Effective mass along ∇y from the ground state's density, in an orthorhombic lattice with space group Pnnm

In the infinite continuum, H = −∇² + (∇²√ρ)/√ρ has ground state √ρ, where

ρ = 1 − 0.4 C₁ + 0.3 C₂ + 0.6 C₃
C₁ = cos x cos y
C₂ = cos y cos z
C₃ = sin x sin y cos z

The coordinates are the phases of the reciprocal basis vectors, in which ∇² = ∂x² + 0.75∂y² + 1.25∂z². For small k along ∇y the lowest band is φ|k|². Bound φ = m/m*, which is also a mean-field condensate's superfluid fraction at this density.

Bounds are rounded outwards (lower ones down, upper ones up). Percentages come from the printed numbers.

For periodic u, the state √ρ exp(iκ(y + u)) has energy κ²J, where J = ⟨ρ|∇(y + u)|²⟩ is a mean over the cell. The best u is exact to order κ², so φ = min J/0.75. Subdividing the cell proves 0.27 ≤ ρ ≤ 1.73, so φ ≥ 0.27. By Cauchy–Schwarz, any conserved current also gives a lower bound. A uniform one gives φ ≥ 1/⟨1/ρ⟩ ≥ 0.86, and straight streamlines (Leggett) the mean of each line's harmonic mean, φ ≥ 0.88. At fixed y, ρ averages to 1, so no u(y) improves on φ ≤ 1.

Any u has a residual r = ∇·ρ∇(y + u), and correcting it would lower J by exactly ⟨r (−∇·ρ∇)⁻¹ r⟩. Replacing ρ there by its extremes puts the minimum between J − R/0.27 and J − R/1.73, where R = ⟨r (−∇²)⁻¹ r⟩. These 14 waves are needed, with −∇²f = tf:

wave | t | mean square
f₁ = cos x sin y | 1.75 | 1/4
f₂ = sin y cos z | 2 | 1/4
f₃ = sin x cos y cos z | 3 | 1/8
f₄ = sin x | 1 | 1/2
f₅ = sin 2y | 3 | 1/2
f₆ = sin x cos 2y | 4 | 1/4
f₇ = sin 2x cos z | 5.25 | 1/4
f₈ = cos x sin 2y cos z | 5.25 | 1/8
f₉ = sin x cos 2z | 6 | 1/4
f₁₀ = cos 2x sin 2y | 7 | 1/4
f₁₁ = sin 2y cos 2z | 8 | 1/4
f₁₂ = sin 2x cos 2y cos z | 8.25 | 1/8
f₁₃ = sin x cos 2y cos 2z | 9 | 1/8
f₁₄ = cos 2x sin 2y cos 2z | 12 | 1/8

∇y·∇C₁ = −0.75 f₁, ∇y·∇C₂ = −0.75 f₂ and ∇y·∇C₃ = 0.75 f₃. So u = 0 has r = 0.3 f₁ − 0.225 f₂ + 0.45 f₃ and R = 0.3²×(1/4)/1.75 + 0.225²×(1/4)/2 + 0.45²×(1/8)/3 ≈ 0.02762, giving 0.863 ≤ φ ≤ 0.979, which gains nothing from below. Next vary u in f₁, f₂ and f₃.

−∇·(C₁∇f₁) = (3/8) f₅ + (7/8) f₁₀
−∇·(C₂∇f₁) = (5/4) f₈
−∇·(C₃∇f₁) = (1/2) f₇ − (7/8) f₁₂
−∇·(C₁∇f₂) = (11/8) f₈
−∇·(C₂∇f₂) = (3/8) f₅ + f₁₁
−∇·(C₃∇f₂) = −(3/8) f₆ + (5/8) f₉ − f₁₃
−∇·(C₁∇f₃) = (13/16) f₇ + (19/16) f₁₂
−∇·(C₂∇f₃) = (1/4) f₄ + (5/8) f₆ + (7/8) f₉ + (5/4) f₁₃
−∇·(C₃∇f₃) = (3/16) f₅ − (7/16) f₁₀ + (1/2) f₁₁ − (3/4) f₁₄

With coefficients c₁, c₂ and c₃, J = 0.75 − 0.15 c₁ + 0.1125 c₂ − 0.1125 c₃ + 0.4375 c₁² + 0.5 c₂² + 0.375 c₃². Near its minimum, u = 0.17 f₁ − 0.11 f₂ + 0.15 f₃ has J ≈ 0.72238 and
r = 0.0025 f₁ − 0.005 f₂ − 0.01125 f₄ + 0.021 f₅ − 0.052875 f₆ − 0.00225 f₇ − 0.12425 f₈ + 0.001875 f₉ + 0.098875 f₁₀ − 0.012 f₁₁ + 0.1605 f₁₂ − 0.12225 f₁₃ + 0.0675 f₁₄.
Then R ≈ 0.00168 (its largest parts being 23% from f₁₂, 22% from f₈ and 21% from f₁₀), so 0.9548 ≤ φ ≤ 0.9619. The best u has the symmetry of ∇y·∇ρ, and all such waves up to a cutoff give:

symmetrized waves in u | J/0.75 ≤ | φ ≥ | φ ≤ | width/(1 − φ) | time
5 with t ≤ 3 | 0.9630 | 0.9551 | 0.9618 | 17% | 1 ms
11 with t ≤ 6 | 0.9623 | 0.9567 | 0.9614 | 12% | 0.9 ms
29 with t ≤ 12 | 0.96056 | 0.96008 | 0.96049 | 1.0% | 1 ms
65 with t ≤ 21.75 | 0.960423 | 0.960326 | 0.960408 | 0.21% | 2 ms
144 with t ≤ 38 | 0.9603894 | 0.9603822 | 0.9603883 | 0.015% | 3 ms
320 with t ≤ 66 | 0.96038667 | 0.96038638 | 0.96038663 | 0.00063% | 8 ms

So 1.04124731 ≤ m*/m ≤ 1.04124759. Second order in ρ − 1 gives 1 − 0.02762/0.75, which is provably too high, by about 7.0% of 1 − φ. Along ∇x, φ lies in [0.9596, 0.9597], so that direction is heavier. Along ∇z, φ lies in [0.9649, 0.9650], so that direction is lighter.

Changing the modulation gives:

ρ | second order | certified φ
1 − 0.2 C₁ + 0.15 C₂ + 0.3 C₃ | 0.9908 | [0.9906, 0.9907]
1 + 0.3 C₂ + 0.6 C₃ | 0.9803 | [0.9794, 0.9795]
1 − 0.4 C₁ + 0.6 C₃ | 0.9716 | [0.9703, 0.9704]
1 − 0.4 C₁ + 0.3 C₂ | 0.9744 | [0.9731, 0.9732]